Weighted clusters for the transverse-field Ising antiferromagnet on the maple-leaf lattice with centred hexagons, J = (1, 0.6, 0.5, 0.6), h = 1.2

Spins 1/2 with Pauli matrices X, Y, Z sit on the infinite maple-leaf lattice with centred hexagons. Its 2D cell has seven sites (A1 to A6, B), and A5(0,−1) is A5 shifted by (0,−1) cells. Each cell's 21 bonds form four symmetry classes:
class 1, J₁ = 1: A1–A3, A1–A4, A2–A5(0,−1), A2–A6(0,−1), A3–A4, A5–A6 (making triangles)
class 2, J₂ = 0.6: A1–A2, A3–A6, A4–A5(1,0) (making dimers)
class 3, J₃ = 0.5: A1–A5(1,0), A1–A6(0,−1), A2–A3, A2–A4(−1,−1), A3–A5, A4–A6 (making hexagons)
class 4, J₄ = 0.6: A1–B(1,0), A2–B, A3–B, A4–B(1,1), A5–B, A6–B(1,1) (spokes, making six-arm stars)
H = Σ J ZᵢZⱼ − h Σ Xᵢ counts each bond once, with h = 1.2. Bound the ground-state energy per site, e.

Bounds are rounded outwards (lower ones down, upper ones up). Unless stated otherwise, gaps and percentages come from the printed numbers.

Let z₁, z₂, z₃, z₄ be the means of ⟨ZZ⟩ over each class and x(A), x(B) those of ⟨X⟩ over each letter's sites. Then e = (6/7)z₁ + (9/35)z₂ + (3/7)z₃ + (18/35)z₄ − (36/35)x(A) − (6/35)x(B). A site's X term anticommutes with its half of its bonds, of norm 2.1 at an A site and 1.8 at a B site. Their squares add, so e ≥ −(6/7)√(1.2² + 2.1²) − (1/7)√(1.2² + 1.8²) ≥ −2.3822.

Any state bounds e from above. These repeat a unit along the given cell vectors, perhaps with commuting or disjoint gates on top, so that interval arithmetic can evaluate them on the infinite lattice.
optimized unit | repeated by | e ≤
21 unentangled spins | (1,2) (1,−1) | −1.3227
21 spins with 63 commuting gates exp(−iθSᶻSᶻ), one a bond, in local axes | (1,2) (1,−1) | −1.3972
one 15-site and one 6-site cluster | (1,2) (1,−1) | −1.3799
one 15-site and one 6-site cluster joined by four 4-site and one 3-site gate | (1,2) (1,−1) | −1.4033

For Anderson's cluster bound, spread one cell's total couplings, 6 for z₁, 1.8 for z₂, 3 for z₃, 3.6 for z₄, −7.2 for x(A) and −1.2 for x(B), over the matching terms in a cluster, to make an operator W. Averaged over its symmetry copies, ⟨W⟩ = 7e in the ground state, so e ≥ λ/7 for its lowest eigenvalue λ. The weights can be tuned, and other terms added with weights that cancel over equivalent places, since neither changes that average. These are five of 36 clusters tried with tuned weights, each the best trade-off of bound and simplicity in its size range, except III, picked as a weaker contrast:
I, A1 with five of its six neighbours: A1, A5(1,0), B(1,0), A4, A3, A2
II, A1 with its six neighbours and one further site: A1, A5(1,0), B(1,0), A4, A6(0,−1), A2, A3, A5(0,−1)
III, a class-2 bond with six of its eight neighbours: A1, A2, A3, A6(0,−1), B, B(1,0), A4, A5(0,−1)
IV, a triangle with eight of its nine neighbours: A1, A2, A3, A6(0,−1), A4, A5(1,0), B(1,0), B, A4(−1,−1), A5(0,−1), A5
V, a class-1 triangle with its nine neighbours: A1, A3, A4, A2, A6, A5(1,0), A5, A6(0,−1), A2(1,1), B, B(1,0), B(1,1)

The table has certified lower bounds on e, with the number of free weights in brackets. The gap is from a row's best bound to the best trial state's energy, relative to that energy's magnitude, 1.4033.
cluster | sites | bonds by class | equal weights | tuned weights | added pair terms | added three-site terms | gap | seconds
I | 6 | 3+2+2+2 | −1.5715 | −1.5051 (9) | −1.4894 (25) | −1.4873 (57) | 6.0% | 0.4
II | 8 | 6+2+3+3 | −1.5351 | −1.4756 (16) | −1.4627 (51) | −1.4597 (188) | 4.0% | 18
III | 8 | 6+1+2+4 | −1.5526 | −1.4828 (5) | −1.4735 (17) | −1.4726 (42) | 4.9% | 0.7
IV | 11 | 6+3+5+7 | −1.5089 | −1.4570 (26) | −1.4498 (111) | not run | 3.3% | 45
V | 12 | 6+3+6+9 | −1.5296 | −1.4558 (6) | −1.4496 (20) | not run | 3.3% | 13
On V, tuned weights close 58% of the gap from −1.5296 and added pair terms 4.9%.

Number the sites of V from 1 to 12. Each row's terms share its weight evenly.
for | terms | equal weight | mean in a ground state of that W | tuned weight
z₁ | 1–2, 1–3, 2–3 | 3 | −0.271 | 5.6
z₁ | 4–8, 5–7, 6–9 | 3 | −0.537 | 0.4
z₂ | 1–4, 2–5, 3–6 | 1.8 | −0.197 | 1.8
z₃ | 1–6, 2–4, 3–5 | 1.5 | −0.184 | 1.8
z₃ | 1–8, 2–7, 3–9 | 1.5 | 0.0002 | 1.2
z₄ | 1–11, 2–10, 3–12 | 1.2 | −0.181 | 2.1
z₄ | 4–10, 5–12, 6–11 | 1.2 | −0.308 | 0.9
z₄ | 7–10, 8–11, 9–12 | 1.2 | −0.401 | 0.6
x(A) | 1, 2, 3 | −2.4 | 0.801 | −6.1
x(A) | 4, 5, 6 | −2.4 | 0.747 | −0.9
x(A) | 7, 8, 9 | −2.4 | 0.783 | −0.2
x(B) | 10, 11, 12 | −1.2 | 0.824 | −1.2
Equal weights let z₁ be −0.537 on 4–8 but −0.271 on the equivalent 1–2. Tuning gives these two terms the weights 0.13 and 1.9, and both means become −0.248 in a mixture of the tuned W's lowest states. With these rounded weights, interval Cholesky factorization proves W ≥ −10.1926, so e ≥ −1.4561. The table's −1.4558 comes from a separate certificate, with the weights tuned to seven decimals.

That optimum still tells apart operators that the lattice makes equivalent. Added terms equalize the sets (a), (b) and (c) in turn, each the best of up to four tried, using four of the 14 further free weights.
set | added terms | mean just before its turn | weight
(a) | Y₁Y₂, Y₁Y₃, Y₂Y₃ | 0.240 | 0.5
(a) | Y₄Y₈, Y₅Y₇, Y₆Y₉ | 0.170 | −0.5
(b) | Y₁Y₁₂, Y₂Y₁₁, Y₃Y₁₀ | −0.034 | −0.3
(b) | Y₇Y₁₂, Y₈Y₁₀, Y₉Y₁₁ | 0.081 | 0.3
(c) | Y₁Y₁₁, Y₂Y₁₀, Y₃Y₁₂ | 0.210 | 0.4
(c) | Y₄Y₁₀, Y₅Y₁₂, Y₆Y₁₁ | 0.176 | −0.4
(c) | Y₇Y₁₀, Y₈Y₁₁, Y₉Y₁₂ | 0.181 | 0
The twelve earlier weights are now 6, 0, 1.8, 1.8, 1.2, 2.3, 0.5, 0.8, −6.2, −0.9, −0.1, −1.2. With this rounding, W ≥ −10.1628, so e ≥ −1.4519, a gain of 0.0042. With unrounded weights, the three steps bring 44%, 34% and 22% of the gain. The table's −1.4496 comes from a separate certificate, with all 20 free weights tuned to seven decimals.

The best lower bound is the table's entry for V with added pair terms, whose certificate isn't printed. So −1.4496 ≤ e ≤ −1.4033, which is 0.0806 to 0.1269 below the unentangled state's −1.3227. Diagonalizing 14 sites with periods (1,2) (1,0) gives an uncertified −1.4056.
uncertified mean | optimum of cluster V | best trial state | difference × coefficient in e
z₁ | −0.2439 | −0.2382 | 0.0049
z₂ | −0.2316 | −0.2072 | 0.0063
z₃ | −0.1371 | −0.0808 | 0.0241
z₄ | −0.2384 | −0.2154 | 0.0118
x(A) | 0.8266 | 0.8356 | −0.0093
x(B) | 0.8708 | 0.8227 | 0.0082
The last column adds up to 0.0460, which differs from cluster V's gap of 0.0463 owing to rounding.

Retuning cluster IV, without added terms, at other values of h gives these bounds, beside some of its uncertified means:
h | e ≥ | x(A) | x(B)
0.45 | −0.9218 | 0.57 | 0.53
0.7 | −1.0768 | 0.68 | 0.66
0.95 | −1.2570 | 0.76 | 0.77
1.45 | −1.6706 | 0.87 | 0.89
1.7 | −1.8933 | 0.90 | 0.92
2.2 | −2.3551 | 0.94 | 0.95
Used as a trial state at another h, the original ground state has energy e + (−(6/7)x(A) − (1/7)x(B))(h − 1.2), which can't be below that row's bound. Since e ≤ −1.4033, h = 2.2 gives (6/7)x(A) + (1/7)x(B) ≤ (−2.3551 + 1.4033)/(−1) ≤ 0.952 and h = 0.7 gives (6/7)x(A) + (1/7)x(B) ≥ (−1.0768 + 1.4033)/0.5 ≥ 0.653.